Three electrons on a ring with a lattice of three wells

Three electrons (ħ = m = 1) move in the continuum on a ring of circumference 12, with −6 ≤ x ≤ 6, in the potential v(x) = −cos(πx/2). They have the softened Coulomb repulsion w(r) = 1/√(r² + 0.0625) along the chord r = (12/π)|sin(πΔx/12)|. E is the lowest doublet without flux. What does a flux Φ of half a quantum do?

Bounds, including those on w and one-electron levels, are rounded outwards (lower ones down, upper ones up). Gaps come from the printed numbers.

The lowest one-electron levels are:
Φ | orbital | free wavenumber | energy to first order in v | certified at least
0 | 1 | 0 | 0 + 0 | −0.330
0 | 2, 3 | ±(1/6)π | 0.137 + 0 ± 0 | −0.290, −0.290
0 | 4, 5 | ±(1/3)π | 0.548 + 0 ± 0 | 0.763, 0.763
½ | 1, 2 | ±(1/12)π | 0.034 + 0 ± 0 | −0.318, −0.318
½ | 3, 4 | ±(1/4)π | 0.308 + 0 ± 0.500 | −0.275, 0.686
Dropping w gives E ≥ −2 × 0.330 − 0.290 = −0.950, and w ≥ w(12/π) ≥ 0.261 for each of three pairs raises that to −0.167.

A preliminary trial state gives E ≤ 0.05. Bazley's inequality w ≥ P[P(w + c)⁻¹P]⁻¹P − c holds for any projection P and shift c > 0. If P keeps the orbital products with energy under the cutoff 0.05 + 3c, all others stay at or above 0.05, and a finite matrix gives the bound. Projected singly, the pairs in the orbitals (1,1,2), even or odd under exchange, would trade means for harmonic means:
pair | number | ⟨w⟩ | 1/⟨1/(w + 0.02)⟩ − 0.02
(1,1) even | 1 | 0.806 | 0.419
(1,2) odd | 1.5 | 0.819 − 0.502 ≈ 0.317 | 0.309
(1,2) even | 0.5 | 0.819 + 0.502 ≈ 1.321 | 0.642
First order is about −0.950 + 0.806 + 1.5 × 0.317 + 0.5 × 1.321 ≈ 0.992. The cutoff 0.11 keeps ten doublets and gives 0.026.

Rayleigh–Ritz gives upper bounds, and gaps are relative to w's effect, 0.996.
c | cutoff | states | lower | upper | gap | time
0.02 | 0.11 | 10 | 0.026 | 0.051 | 2.5% | 50 ms
0.5 | 1.55 | 56 | 0.0456 | 0.0471 | 0.15% | 50 ms
1 | 3.05 | 162 | 0.04624 | 0.04642 | 0.018% | 80 ms
2 | 6.05 | 408 | 0.046324 | 0.046378 | 0.0054% | 0.17 s
5 | 15.05 | 1596 | 0.046354 | 0.046367 | 0.0013% | 2.2 s
At the fixed cutoff 6.05, c = 0.1 gives 0.046263, c = 1 gives 0.046305, c = 2 gives 0.046324 and c = 2.2 gives only the omitted states' 6.05 − 3 × 2.2 = −0.55. Altogether 0.046354 ≤ E ≤ 0.046367.

The same method encloses the other states.
state | bound without w | main orbitals and weight | lower | upper | minus E
lowest quartet at Φ = 0 | −0.910 | degenerate | 0.0469811 | 0.0469857 | [0.0006141, 0.0006317]
lowest doublet at Φ = ½ | −0.954 | degenerate | 0.046271 | 0.046284 | [−0.000096, −0.000070]
lowest quartet at Φ = ½ | −0.911 | degenerate | 0.0471219 | 0.0471260 | [0.0007549, 0.0007720]
The flux lowers the ground state by between 0.000070 and 0.000096. The ground state is a doublet at both fluxes.

Other repulsions give:
w | ground state at Φ = 0 | at Φ = ½ | shift
0.1/√(r² + 0.0625) | doublet [−0.82102, −0.82098] | doublet [−0.82181, −0.82176] | [−0.00083, −0.00074]
0.25/√(r² + 0.0625) | doublet [−0.67294, −0.67289] | doublet [−0.67324, −0.67320] | [−0.00035, −0.00026]
0.5/√(r² + 0.0625) | doublet [−0.43203, −0.43199] | doublet [−0.43221, −0.43213] | [−0.00022, −0.00010]
1.5/√(r² + 0.0625) | doublet [0.52295, 0.52300] | doublet [0.52289, 0.52294] | [−0.00011, −0.00001]